Grand potential of free fermions on the honeycomb lattice with two types of bond at T = 1/4

The infinite honeycomb lattice has sites A to F in each cell (r₁,r₂). With a bare letter meaning cell 0, the bonds of type 1 are the translates of A–B, A–F(0,−1), B–E(1,−1), C–D(−1,0), C–E and D–F; those of type 2 are the translates of A–C, B–D and E–F. Spinless fermions hop with the one-particle matrix h, whose elements are −2 on type 1 and −1 on type 2, with site energies 1 on A and −1 on B, C, D, E, F measured from the chemical potential. With Boltzmann's constant 1, bound W = −1/3 − T ln 2 − Ω, where Ω is the grand potential per site.

Bounds are rounded outwards (lower ones down, upper ones up), and the gaps between them come from the printed numbers.

Over h's eigenvalues ε, Ω = ⟨ε⟩/2 − T⟨ln 2cosh(ε/2T)⟩. So W is the mean of g(x) = (1/4) ln cosh(2√x) over the spectrum of x = h². As a sum of T ln(1 + x/ν²) over Matsubara frequencies ν, g has derivatives of alternating sign. The largest absolute row sum of h is 6, so x ≤ 36.

Summing the squares in a row of hᵏ gives the diagonal of h²ᵏ.
At A, h²: 2×2² + 2×1² = 10; h⁴: 10² + 2×4² + 4×2² = 148; h⁶: 2×30² + 18² + 16² + 10² + 2×6² + 8×4² + 4×2² = 2696; h⁸: 148² + 2×100² + 4×52² + 32² + 2×20² + 3×16² + 6×12² + 10×8² + 2×4² = 56848.
At B and F, h²: 2×2² + 2×1² = 10; h⁴: 10² + 3×4² + 5×2² = 168; h⁶: 34² + 30² + 2×20² + 16² + 12² + 5×6² + 7×4² + 2² = 3552.
At C, h²: 2×2² + 2×1² = 10; h⁴: 10² + 4×4² + 4×2² = 180; h⁶: 2×34² + 26² + 18² + 16² + 2×12² + 4×6² + 6×4² + 2×2² = 4104.
At D and E, h²: 2×2² + 2×1² = 10; h⁴: 10² + 4×4² + 5×2² = 184; h⁶: 2×34² + 28² + 20² + 16² + 12² + 4×6² + 7×4² + 2×2² = 4160.

For k = 0, 1, …, the moments mₖ = ⟨xᵏ⟩ begin 1, 10, 172, 3704, 268880/3, 2324320, 63055296, 1765022080. The means of (36 − x)xᵏ begin 26, 188, 2488, 131152/3, 902240, 20620224.

A Gauss, Radau or Lobatto rule replaces the spectrum by a few weighted nodes with the same moments up to order K, fixing none, one or both ends of x's range as nodes. The others are the roots of a polynomial that is orthogonal under the weight which vanishes at those ends. The rule integrates a Hermite interpolant of g, whose remainder has one sign, so rules with a node at 0 give lower bounds and the others upper bounds.
K = 1: Lobatto gives (13/18) g(0) + (5/18) g(36), so W ≥ 0.785.
   Gauss gives g(10), so W ≤ 1.408.
K = 2: Radau gives (18/43) g(0) + (25/43) g(86/5), so W ≥ 1.104.
   Radau gives (169/187) g(94/13) + (18/187) g(36) ≈ 1.0585 + 0.2721, so W ≤ 1.331.
K = 3: Lobatto gives (917/2799) g(0) + 0.6240 g(622/47) + (233/4815) g(36) ≈ 0 + 1.0269 + 0.1368, so W ≥ 1.163.
   Gauss, from the roots of 9x² − 248x + 932, gives 0.70336 g(4.4895) + 0.2966 g(23.07) ≈ 0.6233 + 0.6609, so W ≤ 1.285.
K = 4: Radau, from the roots of 699x² − 24298x + 159016, gives 0.2281 g(0) + 0.58378 g(8.744) + 0.18816 g(26.02) ≈ 0 + 0.762 + 0.447, so W ≥ 1.209.
   Radau, from the roots of 2751x² − 62710x + 190192, gives 0.6157 g(3.602) + 0.36005 g(19.193) + 0.02421 g(36) ≈ 0.4777 + 0.7263 + 0.0684, so W ≤ 1.273.
K = 5: Lobatto, from the roots of 35661x² − 1069671x + 5863498, gives 0.1899 g(0) + 0.5550 g(7.219) + 0.2413 g(22.78) + 0.01379 g(36) ≈ 0 + 0.649 + 0.534 + 0.039, so W ≥ 1.222.
   Gauss, from the roots of 13599x³ − 602886x² + 6680552x − 13479824, gives 0.4887 g(2.586) + 0.38939 g(13.634) + 0.12191 g(28.113) ≈ 0.3085 + 0.6514 + 0.3021, so W ≤ 1.262.

Gaps are relative to the last row's midpoint, W ≈ 1.25, and some odd K are skipped.
K | W ≥ | W ≤ | gap/W
6 | 1.235 | 1.259 | 1.9%
7 | 1.239 | 1.256 | 1.4%
8 | 1.2441 | 1.2540 | 0.79%
10 | 1.2472 | 1.2517 | 0.36%
12 | 1.2488 | 1.2509 | 0.17%
14 | 1.2494 | 1.2505 | 0.088%
16 | 1.24969 | 1.25022 | 0.042%
18 | 1.24983 | 1.25010 | 0.022%
20 | 1.24989 | 1.25004 | 0.012%
These rules and 20 exact moments took 0.3 s. The high-temperature series begins 5 − 172/3 + 59264/45 − 7313536/189 ≈ −37431, with growing terms. At K = 8, knowing only x ≤ 72 gives W ≤ 1.2548, and having no ceiling W ≤ 1.2553, which multiply the gap by 1.1 and 1.1.

Now reverse the hopping's sign on the E–F bonds.
At A, h²: 2×2² + 2×1² = 10; h⁴: 10² + 2×4² + 4×2² = 148; h⁶: 2×30² + 18² + 16² + 10² + 8×4² + 6×2² = 2632.
At B and F, h²: 2×2² + 2×1² = 10; h⁴: 10² + 3×4² + 5×2² = 168; h⁶: 34² + 30² + 2×20² + 16² + 12² + 3×6² + 7×4² + 3×2² = 3488.
At C, h²: 2×2² + 2×1² = 10; h⁴: 10² + 4×4² + 4×2² = 180; h⁶: 2×34² + 26² + 18² + 16² + 2×12² + 2×6² + 6×4² + 4×2² = 4040.
At D and E, h²: 2×2² + 2×1² = 10; h⁴: 10² + 4×4² + 5×2² = 184; h⁶: 2×34² + 28² + 20² + 16² + 12² + 2×6² + 7×4² + 4×2² = 4096.
The moments become 1, 10, 172, 3640, 85360, 2119520, …, first differing at m₃. With the same K for both models, it takes K = 9 to prove that this raises Ω, by W ≤ 1.2449 against the old bound, W ≥ 1.2455.